Ground-state bootstrap of coupled anharmonic modes

On the whole of ℝ³, with ħ = 1, H = ½(p_x² + p_y² + p_z²) + V and
  V = x² + 0.1x⁴ + 0.5y² + 0.5y⁴ − 2z² + 0.5z⁴ + 0.5xy + 0.25yz.
Bound the ground energy E₀ on both sides.

Bounds, including derived ones, are rounded outwards (lower ones down, upper ones up). Widths, growth factors and percentages come from the printed numbers, and keep two significant digits.

The ground state is invariant under (x, y, z) → (−x, −y, −z). The partial derivatives of V are
  V_x = 0.4x³ + 2x + 0.5y
  V_y = 2y³ + 0.5x + y + 0.25z
  V_z = 2z³ + 0.25y − 4z
Stationarity, ⟨[H, O]⟩ = 0, gives
  O = xp_x: ⟨p_x²⟩ = 0.4⟨x⁴⟩ + 2⟨x²⟩ + 0.5⟨xy⟩
  O = yp_y: ⟨p_y²⟩ = 2⟨y⁴⟩ + 0.5⟨xy⟩ + ⟨y²⟩ + 0.25⟨yz⟩
  O = zp_z: ⟨p_z²⟩ = 2⟨z⁴⟩ + 0.25⟨yz⟩ − 4⟨z²⟩
  O = xp_y − yp_x: −0.4⟨x³y⟩ + 2⟨xy³⟩ + 0.5⟨x²⟩ − ⟨xy⟩ + 0.25⟨xz⟩ − 0.5⟨y²⟩ = 0
  O = xp_z − zp_x: −0.4⟨x³z⟩ + 2⟨xz³⟩ + 0.25⟨xy⟩ − 6⟨xz⟩ − 0.5⟨yz⟩ = 0
So E₀ = ⟨ε⟩, with ε = 0.3x⁴ + 1.5y⁴ + 1.5z⁴ + 2x² + xy + y² + 0.5yz − 4z².

Every state has ⟨O†O⟩ ≥ 0, and the ground state also has ⟨O†[H, O]⟩ ≥ 0, as O cannot lower its energy. For O = ∂_x + W, with a polynomial W, these are ⟨P⟩ ≥ 0 and ⟨N⟩ ≥ 0, where
  P = xV_x + W² − W_x, N = ½V_xx − 2WV_x + 0.5|∇W|², and likewise in the other variables.

From below:
  O = ∂_x + 1.5x + 0.2y: P₁ = 0.4x⁴ + 4.25x² + 1.1xy + 0.04y² − 1.5
  O = ∂_y + 0.2x + 1.3y + 0.2z: P₂ = 2y⁴ + 0.04x² + 1.02xy + 0.08xz + 2.69y² + 0.77yz + 0.04z² − 1.3
  O = ∂_z + 0.2y + 0.3z: P₃ = 2z⁴ + 0.04y² + 0.37yz − 3.91z² − 0.3
  ε − 0.5P₁ − 0.5P₂ − 0.5P₃ = 0.1x⁴ + 0.5y⁴ + 0.5z⁴ − 0.145x² − 0.06xy − 0.04xz − 0.385y² − 0.07yz − 2.065z² + 1.55
This equals −0.9 + vᵀGv, where the positive pivots of G's Gaussian elimination show that it is a sum of squares:
  v = (z², yz, y², xz, xy, x², 1), G = [0.5, 0, −0.02, 0, 0.007, −0.01, −1.0325; 0, 0.04, 0, −0.007, −0.015, 0.012, −0.035; −0.02, 0, 0.5, 0.015, 0, −0.035, −0.1925; 0, −0.007, 0.015, 0.02, −0.012, 0, −0.02; 0.007, −0.015, 0, −0.012, 0.07, 0, −0.03; −0.01, 0.012, −0.035, 0, 0, 0.1, −0.0725; −1.0325, −0.035, −0.1925, −0.02, −0.03, −0.0725, 2.45], pivots ≈ 0.50, 0.040, 0.50, 0.018, 0.053, 0.092, 0.034
Hence E₀ ≥ −0.9.

From above:
  O = ∂_x + 1.6x: N₄ = −1.28x⁴ − 5.8x² − 1.6xy + 2.28
  O = ∂_y + 2y: N₅ = −8y⁴ − 2xy − y² − yz + 2.5
  O = ∂_z + 1.1z: N₆ = −4.4z⁴ − 0.55yz + 11.8z² − 1.395
  −ε − 0.336N₄ − 0.289N₅ − 0.344N₆ = 0.13008x⁴ + 0.812y⁴ + 0.0136z⁴ − 0.0512x² + 0.1156xy − 0.711y² − 0.0218yz − 0.0592z² − 1.0087
This equals −1.32 + vᵀGv:
  v = (z², yz, y², xy, x², 1), G = [0.0136, 0, −0.006, 0, 0, −0.0296; 0, 0.012, 0, 0, 0, −0.0109; −0.006, 0, 0.812, 0, −0.06, −0.3555; 0, 0, 0, 0.12, 0, 0.0578; 0, 0, −0.06, 0, 0.13008, −0.0256; −0.0296, −0.0109, −0.3555, 0.0578, −0.0256, 0.3113], pivots ≈ 0.014, 0.012, 0.81, 0.12, 0.13, 0.019
Hence E₀ ≤ 1.32.

Give weight 1 to x, y and z and weight 2 to each momentum. Both conditions, for all O up to a total weight, and stationarity, for products of two such O, form a semidefinite program in the moments. Its least and greatest ⟨H⟩ bound E₀, and its duals are checked exactly. The width between the bounds is relative to the zero-point energy, E₀ − min V ≈ 2.62.

constraints | free moments | lower | upper | width | seconds
⟨V⟩ with position moments only | 21 | −2.0636 | none | — | 0.02
weight 2, without ⟨O†[H, O]⟩ ≥ 0 | 18 | −0.68 | none | — | 0.04
weight 2 (13 operators) | 18 | −0.68 | 1.18 | 0.71 | 0.05
weight 3 (32 operators) | 52 | 0.43 | 0.98 | 0.21 | 0.3
weight 4 (71 operators) | 109 | 0.5557 | 0.72 | 0.063 | 4
weight 5 (140 operators) | 225 | 0.55957 | 0.590 | 0.012 | 41

Trial states give E₀ ≤ 0.582 (Hartree product) and E₀ ≤ 0.55973 (34 oscillator states a variable).

With constraints left out at weight 4, each bound's distance from the opposite end of the best interval, [0.55957, 0.55973], grows by the factor in brackets:

restriction | lower | upper
momenta appear in no product | 0.25 (×77) | 1.17 (×3.8)
no O above weight 2 mixes variables | 0.5546 (×1.3) | 0.72 (×1.0)
⟨O†O⟩ only without momenta | −0.35 (×230) | 0.76 (×1.2)
no O of weight 4 acts on x | 0.5557 (×1.0) | 0.72 (×1.0)
no O of weight 4 acts on y | 0.5548 (×1.2) | 0.73 (×1.1)

The same constraints bound other means. The further columns are uncertified.

mean of | certified at weight 4 | a loose optimum at weight 2, without ⟨O†[H, O]⟩ ≥ 0 | Hartree product state
x² | [0.32912, 0.32938] | 0.35 | 0.32
y² | [0.3152, 0.3202] | 0.41 | 0.31
z² | [1.12, 1.60] | 2.05 | 1.38
xy | [−0.0343, −0.0330] | −0.054 | 0 within 10⁻⁴
yz | [−0.142, −0.086] | −0.25 | 0 within 10⁻⁴
xz | [0.016, 0.030] | 0.055 | 0 within 10⁻⁴
x⁴ | [0.31704, 0.31754] | 0.12 | 0.31
p_x² | [0.76854, 0.76865] | 0.73 | 0.77

The covariance of x and y is in [−0.0343, −0.0330], so they are anticorrelated. A Gaussian with variances 0.32, 0.3 and 0.21, centred at (−0.02, 0.11, −1.2), gives E₀ ≤ 0.732, above the best upper bound by 6.6% of the zero-point energy. The harmonic approximation min V + ½Σω, with min V ≈ −2.064 and ω ≈ 1.13, 1.53, 2.86, gives 0.696, which is provably too high.